A sum of squares for two coupled anharmonic coordinates

(a) A particle in two dimensions has H = −∇² + V with V = x⁴/4 − x³y/4 + 9y⁴ + xy (ħ²/2m = 1). E₀ is its lowest energy. Enclose E₀ between a sum of squares and a Gaussian.
(b) As in (a), with V = x⁴/4 − x³y/2 + 9y⁴ + xy.
(c) As in (a), with V = x⁴/4 − x³y + 9y⁴ + xy.

Bounds are rounded outwards (lower ones down, upper ones up). Gaps and percentages come from the rounded numbers as printed.

(a) For any real vector field W, H = ΣAᵢ†Aᵢ + U with Aᵢ = ∂ᵢ + Wᵢ and U = V + div W − |W|². So E₀ ≥ min U.

W = (2x/3, 2y/3) has div W = 4/3 and |W|² = 4x²/9 + 4y²/9, so
  U = x⁴/4 − x³y/4 + 9y⁴ − 4x²/9 + xy − 4y²/9 + 4/3
    = (1/4)(x² − xy/2 − 2y² − 8/9)² + 8(−xy/32 + y² − 7/48)² + (119/128)(xy + 58/153)² + y² + 4583/5508
and E₀ ≥ 4583/5508 > 0.83.

W = (x/2, 2y) has div W = 5/2 and |W|² = x²/4 + 4y², so
  U = x⁴/4 − x³y/4 + 9y⁴ − x²/4 + xy − 4y² + 5/2
    = (1/4)(x² − xy/2 − 2y² − 1/2)² + 8(−xy/32 + y² − 9/32)² + (119/128)(xy + 47/119)² + 395/238
and E₀ ≥ 395/238 > 1.65.

W = (x/2 + y/6, x/6 + 2y) has div W = 5/2 and |W|² = 5x²/18 + 5xy/6 + 145y²/36, so
  U = x⁴/4 − x³y/4 + 9y⁴ − 5x²/18 + xy/6 − 145y²/36 + 5/2
    = (1/4)(x² − xy/2 − y²/2 − 5/9)² + (143/16)(−xy/143 + y² − 106/429)² + (107/572)(xy − 8/963)² + y²/4 + 32539/17334
and E₀ ≥ 32539/17334 > 1.87.

Upper bound. Let ψ² be Gaussian with covariance C = [[α, κ], [κ, β]] and mean 0, so that its kinetic energy is tr C⁻¹/4. Here ⟨V⟩ = 3α²/4 − 3ακ/4 + 27β² + κ. With α = 1/2, β = 1/6 and κ = 0, E₀ ≤ (1/2 + 3/2) + (3/16 + 3/4) = 47/16 < 2.94.

So 1.87 ≤ E₀ ≤ 2.94, a gap of 36% of the zero-point energy (2.94). Numerically (uncertified) E₀ ≈ 2.868. On the same scale the lower bounds 0.83, 1.65 and 1.87 miss it by 69%, 41% and 34%, and the upper by 2.4%.

(b) W = (x, y) has div W = 2 and |W|² = x² + y², so
  U = x⁴/4 − x³y/2 + 9y⁴ − x² + xy − y² + 2
    = (1/4)(x² − xy − y² − 2)² + (35/4)(−xy/35 + y² − 4/35)² + (17/70)(xy − 2/17)² + 15/17
and E₀ ≥ 15/17 > 0.88.

W = (x/2, 2y) has div W = 5/2 and |W|² = x²/4 + 4y², so
  U = x⁴/4 − x³y/2 + 9y⁴ − x²/4 + xy − 4y² + 5/2
    = (1/4)(x² − xy − 2y² − 1/2)² + 8(−xy/16 + y² − 9/32)² + (23/32)(xy + 15/46)² + 159/92
and E₀ ≥ 159/92 > 1.72.

W = (2x/3 + y/12, x/12 + 2y) has div W = 8/3 and |W|² = 65x²/144 + 4xy/9 + 577y²/144, so
  U = x⁴/4 − x³y/2 + 9y⁴ − 65x²/144 + 5xy/9 − 577y²/144 + 8/3
    = (1/4)(x² − xy − 2y²/3 − 65/72)² + (80/9)(−3xy/160 + y² − 1861/7680)² + (77/960)(xy + 7/48)² + 53617/27648
and E₀ ≥ 53617/27648 > 1.93.

Upper bound. Here ⟨V⟩ = 3α²/4 − 3ακ/2 + 27β² + κ. With α = 1/2, β = 1/6 and κ = 0, E₀ ≤ (1/2 + 3/2) + (3/16 + 3/4) = 47/16 < 2.94.

So 1.93 ≤ E₀ ≤ 2.94, a gap of 34% of the zero-point energy (2.93). Numerically (uncertified) E₀ ≈ 2.870. On the same scale the lower bounds 0.88, 1.72 and 1.93 miss it by 68%, 39% and 32%, and the upper by 2.4%.

(c) W = (x/2, y/2) has div W = 1 and |W|² = x²/4 + y²/4, so
  U = x⁴/4 − x³y + 9y⁴ − x²/4 + xy − y²/4 + 1
    = (1/4)(x² − 2xy − 4y² − 1/2)² + 5(−2xy/5 + y² − 1/8)² + x²y²/5 + 55/64
and E₀ ≥ 55/64 > 0.85.

W = (x/2, 3y/2) has div W = 2 and |W|² = x²/4 + 9y²/4, so
  U = x⁴/4 − x³y + 9y⁴ − x²/4 + xy − 9y²/4 + 2
    = (1/4)(x² − 2xy − 3y² − 1/2)² + (27/4)(−2xy/9 + y² − 2/9)² + (1/6)(xy − 1/2)² + 25/16
and E₀ ≥ 25/16 > 1.56.

W = (x/3, 2y) has div W = 7/3 and |W|² = x²/9 + 4y², so
  U = x⁴/4 − x³y + 9y⁴ − x²/9 + xy − 4y² + 7/3
    = (1/4)(x² − 2xy − 8y²/3 − 2/9)² + (65/9)(−12xy/65 + y² − 58/195)² + (17/195)(xy − 3/34)² + 343/204
and E₀ ≥ 343/204 > 1.68.

Upper bound. Here ⟨V⟩ = 3α²/4 − 3ακ + 27β² + κ. With α = 1/2, β = 1/6 and κ = 0, E₀ ≤ (1/2 + 3/2) + (3/16 + 3/4) = 47/16 < 2.94.

So 1.68 ≤ E₀ ≤ 2.94, a gap of 43% of the zero-point energy (2.90). Numerically (uncertified) E₀ ≈ 2.857. On the same scale the lower bounds 0.85, 1.56 and 1.68 miss it by 69%, 45% and 41%, and the upper by 2.9%.